Building Bazley's bound for ¹Σ⁺, ³Σ⁺ and ³Π in BeH₂⁴⁺ (line, R = 1.25 bohr)

Two electrons move in the continuum around fixed nuclei: Be, H(1) and H(2) lie on a line in that order, with spacing R, where R = 1.25. In atomic units Ĥ = h₁ + h₂ + 1/r₁₂, with h = −∇²/2 − 4/r_Be − 1/r_H(1) − 1/r_H(2). Energies omit the nuclear repulsion, 1/1.25 + 4/1.25 + 4/2.5 = 5.6. The point group is C∞v, of whose rotations about the z axis only multiples of 45° are used to sort the states. In each of the sectors ¹Σ⁺ (totally symmetric), ³Σ⁺ and ³Π (transforming like x), the levels are E₀ ≤ E₁ ≤ …, with each multiplet counted once. Which configurations carry the lower bound on E₀?

Bounds are rounded outwards (lower ones down, upper ones up). Gaps and percentages come from the printed numbers.

The states of h below −1.16 are counted by the eigenvalues above 1 of its Birman–Schwinger kernel. Expanding that in 1518 Sturmians, with a bound on the rest, shows that eigenvalue number 19 is at most 0.972, so there are only 18: 8×σ + 4×π + δ. Gaussian orbitals |i⟩ approximate those, and 7×σ + 3×π + δ more, marked °, allow for correlation. Bounds on their residuals prove h ≥ Σ eᵢ|i⟩⟨i| − 1.16(1 − P), where P projects on all 33. These are the main ones used below, with their radius about the centre of charge, their mean inverse distance from each kind of centre (which shows where they sit) and their e:

orbital | √⟨r²⟩ | ⟨1/r_Be⟩ | ⟨1/r_H(1)⟩ | ⟨1/r_H(2)⟩ | e
1σ | 0.749 | 4.00 | 0.81 | 0.40 | −9.215
2σ | 1.07 | 0.98 | 1.56 | 0.72 | −3.919
1π | 1.34 | 1.04 | 0.72 | 0.41 | −3.069
3σ | 1.78 | 1.05 | 0.52 | 0.33 | −2.807
4σ | 1.9 | 0.67 | 0.80 | 1.20 | −2.501
2π | 2.1 | 0.58 | 0.64 | 0.54 | −1.908
5σ | 2.4 | 0.54 | 0.71 | 0.44 | −1.830
3π | 2.9 | 0.51 | 0.41 | 0.29 | −1.534
6σ | 3.4 | 0.50 | 0.32 | 0.23 | −1.409
7σ | 2.8 | 0.52 | 0.54 | 0.63 | −1.348
5π° | 2.2 | 1.00 | 0.51 | 0.33 | −0.816
6π° | 2.0 | 0.89 | 0.92 | 0.44 | −0.597
10σ° | 2.6 | 0.69 | 0.93 | 0.63 | −0.563
11σ° | 2.5 | 0.87 | 0.76 | 0.38 | −0.484
7π° | 1.1 | 2.47 | 0.80 | 0.41 | 2.648
14σ° | 1.0 | 2.63 | 1.11 | 0.49 | 3.622
15σ° | 0.97 | 6.33 | 0.80 | 0.40 | 5.959

Without repulsion a configuration has its bare energy, the sum of its e. A state with an electron outside P is only known to lie above −9.215 − 1.16 = −10.375, a ceiling on every bound from these orbitals. Bazley's projection restores part of the repulsion: by Cauchy–Schwarz, 1/r₁₂ is at least the operator that is (Q r₁₂ Q)⁻¹ on a set Q of configurations and 0 elsewhere, so that replacement lowers every level. A bound is set either by an eigenvalue of the matrix inside Q or by something left outside. Q starts from the lowest configuration. Each later step adds the lowest one outside if that holds the bound down, and otherwise the one that gains most at that step. The first few give a certificate: with their bare energies D on a diagonal and a rounded matrix M ≥ Q r₁₂ Q, completing squares in D + M⁻¹ − x leaves as many negative ones as there are eigenvalues below x. That is done with the exact M⁻¹ and shown rounded, without terms under 0.0005, and rounding M and x can leave it a little below the table's row for the same configurations. The conclusions use each table's last row, and not these short certificates.

¹Σ⁺ has 15·16/2 (σ⊗σ) + 7·8/2 (π⊗π) + 2·3/2 (δ⊗δ) = 151 configurations. From above, 128 correlated Gaussians give −16.0753, which leaves 2.3547 to recover from bare (1σ)².

added to Q | its bare energy | bound set by | E₀ ≥ | recovered
(1σ)² | −9.215 − 9.215 = −18.430 | Q's matrix | −16.605 | 77.5%
1σ 15σ° | −9.215 + 5.959 = −3.256 | Q's matrix | −16.564 | 79.2%
1σ 3σ | −9.215 − 2.807 = −12.022 | Q's matrix | −16.521 | 81.1%
1σ 11σ° | −9.215 − 0.484 = −9.699 | Q's matrix | −16.497 | 82.1%
1σ 6σ | −9.215 − 1.409 = −10.624 | Q's matrix | −16.470 | 83.2%
1σ 2σ | −9.215 − 3.919 = −13.134 | Q's matrix | −16.449 | 84.1%
1σ 4σ | −9.215 − 2.501 = −11.716 | Q's matrix | −16.429 | 85.0%
all 151 |  | Q's matrix | −16.243 | 92.9%

For the first three, with x = −16.522:

rows of M | rows of M⁻¹, to four decimals | diagonal of D + M⁻¹ − x
0.548  −0.093  −0.126 | 1.9227  0.3101  0.1969 | 0.0147
−0.093  0.637  −0.095 | 0.3101  1.6361  0.1409 | 14.9021
−0.126  −0.095  1.380 | 0.1969  0.1409  0.7523 | 5.2523

The quadratic form is about 14.902(v₂ + 0.021v₁ + 0.009v₃)² + 5.251(v₃ + 0.037v₁)² + 0.0011v₁². Outside Q nothing is below 1σ 2σ at −13.134, so E₀ ≥ −16.522, against the table's −16.521.

³Σ⁺ has 15·14/2 (σ⊗σ) + 7·6/2 (π⊗π) + 2·1/2 (δ⊗δ) = 127 configurations. From above, 256 correlated Gaussians give −12.3393, which leaves 0.7947 to recover from bare 1σ 2σ.

added to Q | its bare energy | bound set by | E₀ ≥ | recovered
1σ 2σ | −9.215 − 3.919 = −13.134 | Q's matrix | −12.426 | 89.1%
1σ 4σ | −9.215 − 2.501 = −11.716 | Q's matrix | −12.405 | 91.7%
1σ 10σ° | −9.215 − 0.563 = −9.778 | Q's matrix | −12.401 | 92.2%
1σ 7σ | −9.215 − 1.348 = −10.563 | Q's matrix | −12.395 | 93.0%
2σ 3σ | −3.919 − 2.807 = −6.726 | Q's matrix | −12.391 | 93.5%
2σ 14σ° | −3.919 + 3.622 = −0.297 | Q's matrix | −12.388 | 93.9%
1σ 5σ | −9.215 − 1.830 = −11.045 | Q's matrix | −12.385 | 94.2%
all 127 |  | Q's matrix | −12.354 | 98.2%

For the first three, with x = −12.402:

rows of M | rows of M⁻¹, to four decimals | diagonal of D + M⁻¹ − x
1.413  −0.386  −0.122 | 0.7498  0.1373  0.0526 | 0.0178
−0.386  2.205  −0.253 | 0.1373  0.4842  0.0581 | 1.1702
−0.122  −0.253  2.398 | 0.0526  0.0581  0.4258 | 3.0498

The quadratic form is about 3.050(v₃ + 0.017v₁ + 0.019v₂)² + 1.169(v₂ + 0.117v₁)² + 0.0010v₁². Outside Q nothing is below 1σ 3σ at −12.022, so E₀ ≥ −12.402, against the table's −12.401.

³Π has 15·7 (σ⊗π) + 7·2 (π⊗δ) = 119 configurations. From above, 256 correlated Gaussians give −11.4029, which leaves 0.8811 to recover from bare 1σ 1π.

added to Q | its bare energy | bound set by | E₀ ≥ | recovered
1σ 1π | −9.215 − 3.069 = −12.284 | Q's matrix | −11.504 | 88.5%
1σ 3π | −9.215 − 1.534 = −10.749 | Q's matrix | −11.489 | 90.2%
1σ 5π° | −9.215 − 0.816 = −10.031 | Q's matrix | −11.477 | 91.6%
1σ 2π | −9.215 − 1.908 = −11.123 | Q's matrix | −11.469 | 92.5%
1σ 7π° | −9.215 + 2.648 = −6.567 | Q's matrix | −11.462 | 93.3%
1π 3σ | −3.069 − 2.807 = −5.876 | Q's matrix | −11.458 | 93.7%
1σ 6π° | −9.215 − 0.597 = −9.812 | Q's matrix | −11.454 | 94.2%
all 119 |  | Q's matrix | −11.421 | 97.9%

For the first three, with x = −11.478:

rows of M | rows of M⁻¹, to four decimals | diagonal of D + M⁻¹ − x
1.283  −0.316  −0.172 | 0.8244  0.1217  0.1119 | 0.0184
−0.316  2.610  −0.511 | 0.1217  0.4234  0.1302 | 1.1524
−0.172  −0.511  1.823 | 0.1119  0.1302  0.5956 | 2.0426

The quadratic form is about 2.043(v₃ + 0.055v₁ + 0.064v₂)² + 1.144(v₂ + 0.100v₁)² + 0.0008v₁². Outside Q nothing is below 1σ 2π at −11.123, so E₀ ≥ −11.478, against the table's −11.477.

Taking out of the full Q every configuration with an orbital of one symmetry lowers the bounds by:

orbitals | ¹Σ⁺ | ³Σ⁺ | ³Π
σ | 2.187 (to bare (1σ)²) | 0.780 (to bare 1σ 2σ) | 0.863 (to bare 1σ 1π)
π | 0.063 | 0.007 | 0.863 (to bare 1σ 1π)
δ | 0.001 | under 0.001 | 0.008

The full bounds took 12 s. In the vector that attains each (uncertified), the slack comes from the projected repulsion and from replacing h by e. Those two parts reach from the unrounded bound up to that vector's own true energy, and so need not add up to the gap to the Gaussians' upper bound. That gap is also given relative to the ionization energy (the ion's ground energy, from a separate trial function, less this level's upper bound: −9.206 + 16.075 = 6.869 for ¹Σ⁺, −9.206 + 12.339 = 3.133 for ³Σ⁺, −9.206 + 11.402 = 2.196 for ³Π).

sector | leading weights | true − projected repulsion | ⟨h₁ + h₂⟩ − bare | gap
¹Σ⁺ | (1σ)² 0.987, 1σ 3σ 0.0036, 1σ 2σ 0.0035 | 2.2515 − 2.0893 = 0.1622 | 0.0208 | 0.1677 (2.4%)
³Σ⁺ | 1σ 2σ 0.971, 1σ 4σ 0.021, 1σ 3σ 0.0035 | 0.7381 − 0.7340 = 0.0041 | 0.0122 | 0.0147 (0.47%)
³Π | 1σ 1π 0.959, 1σ 2π 0.018, 1σ 3π 0.016 | 0.8069 − 0.7993 = 0.0076 | 0.0136 | 0.0181 (0.82%)